Bounds on the weight of the leading configuration: 6 electrons in 6 orbitals of Cr(CN)₃⁻ with its Cr–C6 bond stretched to 4.55 Å

Cr(CN)₃⁻, trigonal planar at the metal, with its Cr–C6 bond stretched from 1.97 to 4.55 Å. It lies in the yz plane. Bond lengths in Å: C4–N5 1.17. We keep 6 electrons in 6 localized ROHF/6-31G orbitals of the quintet, and freeze the other 58. Filled in the mean field: 1 = πx(C4–N5). Half filled: 2 = dxy(Cr), 3 = dyz(Cr), 4 = dxz(Cr), 5 = d(Cr). Empty: 6 = πx*(C4–N5).
H = Σ h_pq E_pq + ½ Σ (pq|rs) (E_pq E_rs − δ_qr E_ps), where E_pq = a†_p↑ a_q↑ + a†_p↓ a_q↓. It is defined by these rounded integrals, in millihartree, with h_pq = h_qp and (pq|rs) = (qp|rs) = (rs|pq). Any others are small, and are set to zero.
h11 = −1696, h22 = −3021, h33 = −2935, h44 = −3030, h55 = −3022, h66 = −1375, h12 = 97, h14 = −54, h16 = −132, h24 = 7, h26 = −92, h35 = 8, h46 = 53
(11|11) = 501, (11|22) = 208, (11|33) = 207, (11|44) = 204, (11|55) = 203, (11|66) = 514, (22|22) = 796, (22|33) = 714, (22|44) = 736, (22|55) = 733, (22|66) = 227, (33|33) = 753, (33|44) = 715, (33|55) = 713, (33|66) = 225, (44|44) = 800, (44|55) = 763, (44|66) = 221, (55|55) = 794, (55|66) = 221, (66|66) = 553
(12|12) = 4, (16|16) = 155, (23|23) = 30, (24|24) = 31, (25|25) = 31, (26|26) = 6, (34|34) = 29, (35|35) = 29, (45|45) = 17, (46|46) = 2
(11|12) = 20, (11|14) = −10, (11|16) = −38, (11|24) = −4, (11|26) = −20, (11|35) = −4, (11|46) = 11, (22|12) = −31, (22|14) = 16, (22|16) = 42, (22|26) = 47, (22|46) = −23, (33|12) = −28, (33|14) = 15, (33|16) = 42, (33|26) = 40, (33|46) = −23, (44|12) = −29, (44|14) = 17, (44|16) = 42, (44|26) = 42, (44|46) = −27, (55|12) = −29, (55|14) = 16, (55|16) = 42, (55|26) = 42, (55|46) = −25, (66|12) = 18, (66|14) = −9, (66|16) = −23, (66|24) = −5, (66|26) = −20, (66|35) = −5, (66|46) = 12
(12|14) = −2, (12|16) = −14, (12|26) = −4, (12|46) = 2, (14|16) = 8, (14|26) = 2, (15|25) = −2, (16|26) = 12, (16|46) = −6, (23|36) = 2, (24|35) = 13, (24|46) = 2, (25|34) = −14, (25|56) = 2, (26|46) = −3, (34|36) = −2

Let A project on |2uuuu0⟩, so that its mean ⟨A⟩ in the state Ψ of the lowest quintet level of one symmetry is that configuration's weight. The aim is to bound it from both sides. The exact low levels and their states were computed first, by diagonalization. No proof relies on them, but they were used to pose the problem, and help to choose the symmetry, where to start, which bounds to try or keep and when to stop. A ket such as |uuuudu⟩ is the normalized, spin-adapted configuration with those occupations n1, n2, …, where u and d are single electrons that raise and lower the running spin by ½ (Condon–Shortley phases, creators in orbital order). Numbers are shown rounded, so 0.00 need not be exactly zero, and bounds are rounded outwards. Any number whose inputs aren't all shown comes from unrounded values, and a list of the lowest or largest may stop within a tie.

Setting up
Every term of H conserves the parity of n3 + n5. E₁ ≤ E₂ ≤ … are the levels of H on the 19 quintet configurations of 6 electrons with n3 + n5 even.
Measure energies from ⟨2uuuu0|H|2uuuu0⟩ = −9052. The mean field of |2uuuu0⟩, F_pq = h_pq + Σ_r n_r [(pq|rr) − ½(pr|rq)], has F11 = −375, F22 = −74, F33 = −46.5, F44 = −46.5, F55 = −48.5, F66 = 388, F12 = 16.5, F14 = −8.5, F26 = 26.5 and F46 = −16.5, with the rest at most 1 in size.
The lowest diagonal energies:
  |2uuuu0⟩ at 0
  ⟨uuuudu|H|uuuudu⟩ = F66 − F11 − (11|66) − ½(12|12) + 0.05(16|16) + 1.25(25|25) − 0.45(26|26) + 1.25(35|35) + 1.25(45|45) − 0.45(46|46) = 388 + 375 − 514 − ½·4 + 0.05·155 + 1.25·31 − 0.45·6 + 1.25·29 + 1.25·17 − 0.45·2 = 347.4 (πx → πx*)
  |uuuduu⟩ at 356, |uuduuu⟩ at 364, |u2u0uu⟩ at 370

A lower bound on E₂
Bounds on E₂, E₃, E₄ and E₅ were sought with four model spaces from a greedy search, and the one below was picked for a wide gap, favouring fewer states to follow. Gershgorin's theorem, with positive weights w, comes from a square (w_g c_f ± w_f c_g)² in the amplitudes of each two coupled configurations. Outside a chosen model space, it puts H above the diagonal matrix G_f = H_ff − R_f/w_f, with R_f = Σ |H_fg| w_g over the others outside. If the model space has m configurations, then by min-max level m + 1 is at least the lowest row G_f.
Take |2uuuu0⟩ as the model space. Equal weights give:
  |uuuudu⟩: 347 − (40 to |uuuuud⟩ + 13 to |uuuduu⟩ + 11 to |u2uuu0⟩ + 24 to 14 others) = 259
  |uuuduu⟩: 355.7 − (49 to |uuuuud⟩ + 36.4 to |uuu2u0⟩ + 28 to |2uu0uu⟩ + 62 to 14 others) = 180
  |uduuuu⟩: 377.5 − (115.4 to |uuuuud⟩ + 62 to |20uuuu⟩ + 57.3 to |u2uuu0⟩ + 67.4 to 12 others) = 75
  |uuuuud⟩: 439 − (115.4 to |uduuuu⟩ + 72 to |uuduuu⟩ + 65 to |u2uuu0⟩ + 192 to 11 others) = −5.4
The other 14 rows are at least 219. So E₂ ≥ −6. No weights can lift every row above a configuration's second-order energy, the lowest root of t = H_ff − Σ H_fg²/(H_gg − t), since each neighbour g needs w_g ≥ |H_fg| w_f/(H_gg − t). The lowest root, for |uuuuud⟩, is t = 439 − 115²/(377.5 − t) − 72²/(364 − t) − 49²/(356 − t) − … = 242. The true limit for weights is 203 (computed), the lowest level outside the model space if every coupling is made negative. To reach a target t, start at w = 1 and keep raising each weight to the first whole number above R_f/(H_ff − t).
Take the target t = 180, which bisection finds to be the highest multiple of 20 that weights of up to 20 reach. Two rows fall short, needing 302/197.5 = 1.5 for |uduuuu⟩ and 444/259 = 1.7 for |uuuuud⟩. The weights settle at 9 for |uuuuud⟩; 8 for |uduuuu⟩; 5 for |uuuduu⟩, |uuduuu⟩ and |u2uuu0⟩; 4 for |uuuudu⟩; 3 for |u2u0uu⟩ and |uuu2u0⟩; 2 for |u0u2uu⟩, |2uu0uu⟩ and |20uuuu⟩; 1 elsewhere. For example:
  |uduuuu⟩: 377.5 − (115.4·9 to |uuuuud⟩ + 57·5 to |u2uuu0⟩ + 238 to 13 others)/8 = 182
  |uuuuud⟩: 438.6 − (115·8 to |uduuuu⟩ + 72·5 to |uuduuu⟩ + 935 to 12 others)/9 = 192
So E₂ ≥ 180.

A trial state for E₁
Let ψ be the normalized lowest state in a trial space of selected configurations, with the mean μ (an upper bound), the residual r = (H − μ)ψ and the variance σ² = |r|². Select |2uuuu0⟩. Then μ = 0.0 and σ² = 24500. If the first level is E and the second is at least β > μ, then ⟨(H − E)(H − β)⟩ ≥ 0 gives Temple's bound E ≥ μ − σ²/(β − μ), whose last term is the loss. With β = 180, E₁ ≥ 0.0 − 24500/180 = −137. Adding a configuration f, with residual r and Δ = H_ff − μ, should lower μ by the second-order gain √(Δ²/4 + r²) − Δ/2 ≈ r²/Δ. Each addition cancels its share of σ², but brings new residuals.
Candidates to add:
  |0uuuu2⟩ (πx² → πx*²): r = 155, Δ = 834, gain 28, share 98%
Add it. Then μ = −27.9 and σ² = 1270. So E₁ ≥ −27.88 − 1267.1/208 = −34.0.

Bounds on ⟨A⟩ from the moments of |2uuuu0⟩
|2uuuu0⟩ has the mean 0 and the variance v² = 155² + 14² + 12² + 8² + … = 24500. A level at E < 0 can then hold at most v²/(v² + E²) of its weight (Cantelli's inequality), so ⟨A⟩ ≤ 24500/(24500 + 27.8²) = 0.970.
Its normalized residual has the mean m = 815.5, of which the diagonal gives 0.98·834 + 0.01·947 + 0.01·1107 + … = 837, and couples onward with the strength u = 63.9. In these three vectors, Ψ's amplitudes are in the ratio 1 to E/v to (E(E − m) − v²)/(uv). For E in [−34, −27.8] the third amplitude lies between −0.106 and 0.439, so ⟨A⟩ ≤ 1/(1 + 0.178² + 0.000²) = 0.970.
From below, Eckart's inequality 0 ≥ ⟨A⟩E + (1 − ⟨A⟩)β gives ⟨A⟩ ≥ 180/214 = 0.841. And as H ≥ β on the span of the other configurations, if Ψ ∝ |2uuuu0⟩ + x, then −E = ⟨x|H − E|x⟩ ≥ (β − E)|x|². That gives ⟨A⟩ ≥ 1/(1 + 34/214) = 0.862.

Bounds on ⟨A⟩, round 1
Here ψ = 0.98|2uuuu0⟩ − 0.18|0uuuu2⟩. In ψ, A has the mean a = 0.98421² = 0.9687 and the spread ΔA = 0.174. If ψ makes the angle θ with the true state Ψ, then μ − E ≥ (β − E) sin²θ (Eckart), and with Temple's bound on E this gives tan θ ≤ σ/(β − μ). Here tan θ ≤ τ = 35.6/208 = 0.1712. For an operator between 0 and 1, the arcsine of the root of its mean can differ between two states by at most their angle.
From A's range alone, ⟨A⟩ is within sin²(1.393 ± 0.1696), so in [0.884, 1.000].
If Ψ ∝ ψ + χ with χ ⊥ ψ, then |χ| ≤ τ and ⟨A⟩ − a = (2⟨χ|A|ψ⟩ + ⟨χ|A − a|χ⟩)/(1 + |χ|²), whose cross term the response φ makes second order. Solve (H − μ)φ = (A − a)ψ in the trial space, with φ ⊥ ψ, and let s = (A − a)ψ − (H − μ)φ be what's left outside. Then ⟨φ|H − E|Ψ⟩ = 0 gives ⟨χ|A|ψ⟩ = χ·s − (μ − E) χ·φ. Here φ = 0.00019|0uuuu2⟩ + 0.000035|2uuuu0⟩, with |φ| = 0.000196, leaves s = −0.011|02uuuu⟩ − 0.0067|u0uuu2⟩ + 0.0061|0uu2uu⟩ + …, with |s| = 0.0157. The cross term is at most 2·0.1712·(0.0157 + 6.10·0.000196) = 0.00579, and τ² = 0.0293. From the response, ⟨A⟩ is between 0.9687 − 0.00579 − 0.969·0.0293 and 0.9687 + 0.00579 + 0.0313·0.0293, so in [0.934, 0.976].
If H + λA ≥ L and E ≤ U, then λ⟨A⟩ ≥ L − U. As the lowest level of H + λA is about E + λ⟨A⟩ − κλ², bounds with a window w lose about w/|λ| + κ|λ|, which is least at λ² = w/κ. Second order suggests κ ≈ φ·Aψ + Σ s²/Δ = 0.000034. For a window of 6.1, that suggests |λ| ≈ 420 and an error of 0.029. Scan Temple's bound for H + λA over 17 values of |λ| from 0.5 to 1000, in the same trial space, with the same β, as A vanishes where it was proved. For each sign, the rows have the best λ, perhaps a neighbour of it, and the one nearest the estimate:
  λ = 100: μ = 68.6, σ² = 1390, β = 180, L = 56.1, so ⟨A⟩ ≥ (56.1 + 27.8)/100 = 0.839
  λ = 150: μ = 116.5, σ² = 1464, β = 180, L = 93.4, so ⟨A⟩ ≥ (93.4 + 27.8)/150 = 0.808
  λ = 500: μ = 439.2, σ² = 2510, β = 180, no bound
  λ = −500: μ = −517.773, σ² = 940, β = 180, L = −519.13, so ⟨A⟩ ≤ (−27.8 + 519.13)/500 = 0.983
  λ = −1000: μ = −1013.008, σ² = 801, β = 180, L = −1013.68, so ⟨A⟩ ≤ (−27.8 + 1013.68)/1000 = 0.986
Together, ⟨A⟩ ≥ 0.934 from the response, and ⟨A⟩ ≤ 0.97 from the moments.

Improving the trial state for E₁
Candidates to add:
  |uuu0u2⟩: r = 0.984·6 + 0.18·19 = 9.3, Δ = 1106, gain 0.078, share 7%
  |u0uuu2⟩ (πx dxy(Cr) → πx*²): r = −0.984·12 − 0.177·37 = −18.4, Δ = 1135, gain 0.30, share 27%
  |02uuuu⟩ (πx² → dxy(Cr) πx*): r = −0.984·14 − 0.177·59 = −24.2, Δ = 975, gain 0.60, share 46%
  |0uu2uu⟩ (πx² → dxz(Cr) πx*): r = 0.984·8 + 0.177·33 = 13.7, Δ = 995, gain 0.19, share 15%
Add |u0uuu2⟩, |02uuuu⟩ and |0uu2uu⟩, the best three of these for the window. Then μ = −28.97 and σ² = 140. So E₁ ≥ −28.974 − 140.077/209 = −29.65.

Bounds on ⟨A⟩, round 2
In ψ, A has the mean a = 0.9832² = 0.96668 and the spread ΔA = 0.179. Here tan θ ≤ τ = 11.8354/208.97 = 0.05664.
From A's range alone, ⟨A⟩ is within sin²(1.387 ± 0.0566), so in [0.943, 0.984].
Here φ = 0.00020|0uuuu2⟩ + 0.000038|2uuuu0⟩ − 0.000036|02uuuu⟩ − 0.000020|u0uuu2⟩ + …, with |φ| = 0.000207, leaves s = 0.0037|uuu0u2⟩ − 0.0030|uuuuud⟩ − 0.0021|uduuuu⟩ + …, with |s| = 0.00601. The cross term is at most 2·0.05664·(0.00601 + 0.670·0.000207) = 0.000697, and τ² = 0.00321. From the response, ⟨A⟩ is between 0.96668 − 0.000697 − 0.967·0.00321 and 0.96668 + 0.000697 + 0.0333·0.00321, so in [0.9628, 0.9675].
Second order suggests κ ≈ φ·Aψ + Σ s²/Δ = 0.000037. For a window of 0.67, that suggests |λ| ≈ 130 and an error of 0.010. Scan Temple's bound for H + λA over 17 values of |λ| from 0.5 to 1000, in the same trial space, with the same β, as A vanishes where it was proved. For each sign, the rows have the best λ, perhaps a neighbour of it, and the one nearest the estimate:
  λ = 100: μ = 67.28, σ² = 152, β = 180, L = 65.93, so ⟨A⟩ ≥ (65.93 + 28.97)/100 = 0.949
  λ = 150: μ = 115.03, σ² = 159, β = 180, L = 112.58, so ⟨A⟩ ≥ (112.58 + 28.97)/150 = 0.943
  λ = −100: μ = −125.98, σ² = 131, β = 180, L = −126.41, so ⟨A⟩ ≤ (−28.97 + 126.41)/100 = 0.975
  λ = −150: μ = −174.6942, σ² = 127.3, β = 180, L = −175.054, so ⟨A⟩ ≤ (−28.97 + 175.054)/150 = 0.974
Together, ⟨A⟩ ≥ 0.9628 from the response, and ⟨A⟩ ≤ 0.9675 from the response.

Result
So ⟨A⟩ lies in [0.9628, 0.9675]. Diagonalization gives ⟨A⟩ = 0.96614 and tan θ = 0.021 (computed).